An acceptor in a spherical valence band in an exchange field

The Luttinger parameters are γ₁ = 1 and γ₂ = γ₃ = 0.35. With spin-3/2 matrices J, in effective atomic units, H = 0.9375p² − 0.35(p·J)² − J_z − 1/r. Enclose E, the lowest level with F_z = L_z + J_z = 5/2 and odd parity, in the 3D continuum.

Bounds are rounded outwards (lower ones down, upper ones up). Gaps and percentages come from the printed numbers.

The bands' inverse masses are 0.3 and 1.7. At p = 0 the states J_z = 3/2, 1/2, −1/2, −3/2 have energies −1.5, −0.5, 0.5 and 1.5, so the lowest edge is E₀ = −1.5. The kinetic energy is ½p·Gp for a 12×12 matrix G, whose symmetric choice has eigenvalues −0.4 (×4), 1.35 (×6) and 2.75 (×2). The momenta commute, so 0.7iε_abc J_c can be added to G_ab for free, which makes them 0.3 (×10) and 4.5 (×2).

The kinetic energy is at least 0.15p², and the sector's lowest Coulomb level has n = 2, so E ≥ −1/(2·0.3·2²) − 1.5 ≥ −1.9167. From above, the trial function r e^(−λr) with nℓ, m, spin = 2p, 1, 3/2 has ⟨H⟩ = 0.57λ² − 0.5λ − 1.5, and λ = 0.44 gives E ≤ −1.6096.

To prove E ≥ ε, show that H − ε has no negative eigenvalue. For a share t of the kinetic energy, write H − ε = [t(p² + λ²)/2 − 1/r] + W. The bracket is diagonal in the Sturmians, which are Coulomb functions with the common exponent λ and ⟨1/r⟩ = 1. Its entries are tλn − 1, with n = radial nodes + ℓ + 1, so only the first few are negative. W is a sum of squares ‖Xψ‖². Projecting each Xψ on a few Sturmians can only lower it, and leaves a finite matrix (Bazley–Fox).

Take t = 0.29, λ = 1.3 and ε = −1.7451, so that W = ½p·(G − 0.29)p + diag(0.00005, 1.00005, 2.00005, 3.00005). Drop the last term, which is positive. Let c₁ to c₆ be ψ's coefficients on (nℓ, m, spin) = (2p, 1, 3/2), (3p, 1, 3/2), (4p, 1, 3/2), (4f, 3, −1/2), (4f, 2, 1/2), (4f, 1, 3/2). The bracket is nonnegative on all others, and on these it gives
  −0.246c₁² + 0.131c₂² + 0.508c₃² + 0.508c₄² + 0.508c₅² + 0.508c₆².
Projected on n ≤ 3, the term in p·(G − t)p adds
  0.9216(c₁ + 0.002351c₂ − 0.3147c₃ + 0.8552c₄ − 0.6982c₅ + 0.3824c₆)²
  + 0.006495(c₂ + (√10/5)c₃ − (14√3/85)c₄ + (14√2/85)c₅ − 0.1276c₆)²
  + 0.003250(c₃)²
  + 0.01778(c₄ − (14√6/93)c₅ + (14√5/155)c₆)²
  + 0.01269(c₅ − 0.1267c₆)²
  + 0.01043(c₆)².
The sum has the diagonal 0.676, 0.138, 0.605, 1.20, 0.973, 0.654. Eliminating c₆ down to c₁ gives the pivots 0.654, 0.878, 0.836, 0.540, 0.137, 0.015. With no negative pivots, E ≥ −1.7451.

Now every square is projected on n ≤ N + 1 and ℓ ≤ max ℓ + 1. The upper bound is Rayleigh–Ritz's on n ≤ N, with its own λ, and both are checked in interval arithmetic.
N | max ℓ | functions | λ | t | lower | upper | gap/binding | seconds, given λ
2 | 1 | 1 | 1.3 | 0.28 | −1.75 | −1.609 | 1.1 | 0.05
3 | 2 | 2 | 1.1 | 0.28 | −1.671 | −1.609 | 0.48 | 0.05
4 | 3 | 6 | 1 | 0.28 | −1.643 | −1.6238 | 0.15 | 0.04
6 | 5 | 18 | 1 | 0.26 | −1.6307 | −1.6285 | 0.017 | 0.07
8 | 6 | 34 | 1 | 0.25 | −1.62976 | −1.62930 | 0.0036 | 0.07
11 | 7 | 74 | 1.2 | 0.18 | −1.629606 | −1.629553 | 4.1e-4 | 0.1
15 | 8 | 122 | 1.2 | 0.17 | −1.6295822 | −1.6295674 | 1.1e-4 | 0.2
21 | 9 | 242 | 1.5 | 0.11 | −1.62957703 | −1.62957585 | 9.1e-6 | 0.2
29 | 11 | 442 | 2 | 0.064 | −1.629576282 | −1.629576220 | 4.8e-7 | 0.5
The binding energy obeys 0.129576220 ≤ E₀ − E ≤ 0.129576282, and relative gaps use its lower end. The earlier lower bounds fall short of the best upper one by 222% (heaviest mass) and 89% (the worked projection).

Keeping only the lowest angular momenta, at N = 15 and the same λ, with t searched afresh:
max ℓ | its weight in ψ at N = 29 (uncertified) | lower | upper
1 | 0.8849 | −1.75 | −1.609
3 | 0.1072 | −1.6374 | −1.6272
5 | 0.0075 | −1.62985 | −1.62942

The best Ritz function's moments (uncertified), with the first trial's in brackets, are ⟨1/r⟩ ≈ 0.283 (0.220), ⟨r⟩ ≈ 4.61 (5.68), ⟨p²⟩ ≈ 0.393 (0.194), ⟨J_z⟩ ≈ 1.49 (1.50) and ⟨J_z²⟩ ≈ 2.23 (2.25).

Varying the coefficient of −J_z:
coefficient of −J_z | E₀ | binding at least | at most
0 | 0 | 0.23027 | 0.23028
0.5 | −0.75 | 0.14125 | 0.14127
1 | −1.5 | 0.12957 | 0.12958
2 | −3 | 0.12364 | 0.12365
4 | −6 | 0.12074 | 0.12075

The sector's lowest level of H + gJ_z is concave in g, and its slope is the mean ⟨J_z⟩. So the chords between lower bounds at ±g and E ≤ −1.629576220 enclose that mean.
g | lower at g | lower at −g | mean ≥ | ≤
0.3 | −1.184670094 | −2.076826632 | 1.4830 | 1.4909
0.03 | −1.584945320 | −1.674228756 | 1.48769 | 1.48842
0.003 | −1.625112187 | −1.634040593 | 1.48801 | 1.48813